Is there a complete gap above band 8 of a tetragonal lattice with space group P4̄b2?

An atom in the infinite continuum has H = −∇² + V with

V = −1.5 cos z − (sin 2x sin y − sin x sin 2y) + 1.5 (cos 2x sin z − cos 2y sin z).

The coordinates are the phases bᵢ·r of the cell's reciprocal basis, so ∇² = ∂x² + ∂y² + 1.5∂z², with energies in units of ħ²b₁²/2m. Reciprocal vectors G = (h, j, l) have integer entries, and |G|² = h² + j² + 1.5l². Bound Δ = min E₉(k) − max E₈(k), over the whole Brillouin zone of the primitive cell.

Bounds are rounded outwards (lower ones down, upper ones up), and squared distances are rounded up. Percentages and bounds on Δ come from the printed numbers, unless marked “before rounding” or “by slope”.

Term by term V ≥ −(1.5×1 + 1×2 + 1.5×2) = −6.5, and subdividing the cell proves V ≥ v = −3.73.

Symmetry and time reversal leave 1/16 of the zone, a polyhedron with corners Γ = (0, 0, 0), X = (1/2, 0, 0), Z = (0, 0, 1/2), M = (1/2, 1/2, 0), R = (1/2, 0, 1/2) and A = (1/2, 1/2, 1/2), where |k|² ≤ 7/8. Plane waves up to a cutoff give upper bounds. On the rest H(k) ≥ d(G) = (|G| − |k|max)² − 3.73. If every d exceeds 1.9, subtracting Σ V|G⟩⟨G|V/(d − 1.9) over them (Schur) gives a lower matrix, whose levels below 1.9 are lower bounds at every k. Where a coarse search puts the edges, the two matrices give:

G² up to | waves | least d | E₈ at (1/4, 1/4, 0) | E₉ at Γ
4 | 31 | (√5 − 0.935)² − 3.73 ≈ −2.0 | ≤ 1.228, no lower bound | ≤ 1.451, no lower bound
7 | 73 | (√8 − 0.935)² − 3.73 ≈ −0.1 | ≤ 1.109, no lower bound | ≤ 1.412, no lower bound
11.5 | 153 | (√13 − 0.935)² − 3.73 ≈ 3.4 | [0.865, 0.984] | [1.249, 1.353]
18.5 | 291 | (√19 − 0.935)² − 3.73 ≈ 8.0 | [0.9562, 0.9606] | [1.3344, 1.3355]
25 | 425 | (√26 − 0.935)² − 3.73 ≈ 13.6 | [0.95846, 0.95904] | [1.33490, 1.33519]

With 425 waves, the symmetry points and corners show that Δ ≤ 1.336 − 0.945 = 0.391:

k | levels for V = 0 | lower bands, roughly | E₈ | E₉
Γ | 0, 1 (×4), 3/2 (×2), 2 (×4) | −0.82, −0.02, 0.005, 0.005, 0.18, 0.80, 0.93 | [0.933, 0.934] | [1.334, 1.336]
X | 1/4 (×2), 5/4 (×4), 7/4 (×4) | −0.59, −0.59, 0.10, 0.10, 0.52, 0.52, 0.87 | [0.867, 0.869] | [1.835, 1.836]
Z | 3/8 (×2), 11/8 (×8) | −0.77, 0.02, 0.05, 0.05, 0.21, 0.45, 0.91 | [0.905, 0.906] | [1.382, 1.383]
M | 1/2 (×4), 2 (×8) | −0.39, −0.39, −0.35, −0.35, 0.89, 0.89, 0.95 | [0.945, 0.947] | [1.725, 1.727]
R | 5/8 (×4), 13/8 (×8) | −0.55, −0.55, 0.14, 0.14, 0.52, 0.52, 0.62 | [0.622, 0.624] | [1.578, 1.580]
A | 7/8 (×8), 23/8 (×16) | −0.35, −0.35, −0.30, −0.30, 0.73, 0.73, 0.74 | [0.734, 0.736] | [1.597, 1.599]

In between, use that H(k) − |k|² is affine in k. Cut the domain into eight cells and freeze the eight lowest states of each centre. Their top Ritz value is at least E₈ and convex in k, so the corners prove E₈ ≤ 1.220:

corners (worst 6 cells) | top Ritz value there
(1/4, 1/4, 1/4), X, R, A | 1.029, 1.180, 0.748, 1.220
Γ, X, R, (1/4, 1/4, 1/4) | 1.213, 1.093, 0.978, 1.079
(1/4, 1/4, 0), X, M, (1/4, 1/4, 1/4) | 1.020, 0.996, 1.193, 1.047
(1/4, 1/4, 1/4), X, M, A | 0.985, 1.100, 1.178, 1.137
(1/4, 1/4, 1/4), Z, R, A | 1.016, 1.139, 0.759, 1.144
Γ, Z, (1/4, 0, 1/4), (1/4, 1/4, 1/4) | 1.139, 1.123, 0.881, 0.995

For E₉, cut the domain afresh, and in each cell add to the lower matrix a large multiple of the projector on the centre's eight lowest states. That has rank eight, so the least eigenvalue μ is still at most E₉. For any point c, μ − |k − c|² is concave in k, so its least value at the corners bounds the whole cell. With rounded entries this gives E₉ ≥ 1.141:

corners (worst 6 cells) | μ there | c | squared distance to c | least difference
(1/4, 1/4, 1/4), Z, R, A | 1.399, 1.214, 1.463, 1.337 | (0.19, 0.19, 0.5) | 0.101, 0.073, 0.133, 0.193 | 1.141
Γ, X, M, (1/4, 1/4, 1/4) | 1.187, 1.724, 1.480, 1.401 | (0.1, 0.1, 0) | 0.020, 0.170, 0.320, 0.139 | 1.160
Γ, Z, (1/4, 0, 1/4), (1/4, 1/4, 1/4) | 1.266, 1.294, 1.498, 1.436 | (0, 0, 0.23) | 0.080, 0.110, 0.064, 0.126 | 1.184
Γ, X, (1/4, 0, 1/4), (1/4, 1/4, 1/4) | 1.213, 1.667, 1.508, 1.365 | (0.04, 0.04, 0.04) | 0.006, 0.216, 0.112, 0.155 | 1.207
(1/4, 0, 1/4), Z, R, (1/4, 1/4, 1/4) | 1.508, 1.248, 1.452, 1.372 | (0.05, 0.05, 0.45) | 0.103, 0.009, 0.209, 0.140 | 1.232
(1/4, 1/4, 1/4), X, R, A | 1.353, 1.612, 1.443, 1.317 | (0.46, 0.37, 0.37) | 0.081, 0.344, 0.164, 0.044 | 1.268

Conversely, E₈ ≥ 0.9644 at (11/32, 11/32, 0), found by the bisection below, and E₉ ≤ 1.33519 at Γ, so Δ ≤ 0.37079. The slack is the distance to that, as a share of its size. Now bisect the worst cell repeatedly, each half keeping its parent's bound if that is better. Here the corner values and distances aren't rounded. For comparison, the last column uses only that √(E + 3.73) has slope at most 1 in k, with at least as many cells.

cells | max E₈ ≤ | min E₉ ≥ | Δ ≥ | slack | time | Δ ≥, by slope
3 + 3 | 1.443 | 0.960 | −0.483 | 230% | 1.3 s | −4.236
8 + 8 | 1.220 | 1.143 | −0.077 | 121% | 4.2 s | −3.071
40 + 40 | 1.069 | 1.301 | 0.232 | 37% | 27 s | −1.576
200 + 200 | 0.982 | 1.334 | 0.352 | 5.1% | 160 s | −0.617
800 + 200 | 0.9653 | 1.3348 | 0.3695 | 0.35% | 220 s | −0.154

So 0.3695 ≤ Δ ≤ 0.37079, and the gap is complete. Before rounding, the cutoff's uncertainty in the two levels behind the upper bound makes up 87% of this interval. Discarding the cells whose bounds rule them out puts the minimum within 0.13 of Γ, up to symmetry. The symmetry points and corners alone overestimate Δ by at least 1.334 − 0.947 − 0.3708 = 0.0162.

The same proof at other depths gives:

V scaled by | max E₈ | min E₉ | Δ
0.25 | [1.960, 2.002] | [1.541, 1.543] | [−0.461, −0.417]
0.5 | [1.733, 1.749] | [1.553, 1.555] | [−0.196, −0.178]
0.75 | [1.367, 1.388] | [1.514, 1.515] | [0.126, 0.148]
1 | [0.9644, 0.9653] | [1.3348, 1.33519] | [0.3695, 0.37079]

The gap opens between 0.5 and 0.75 times this depth.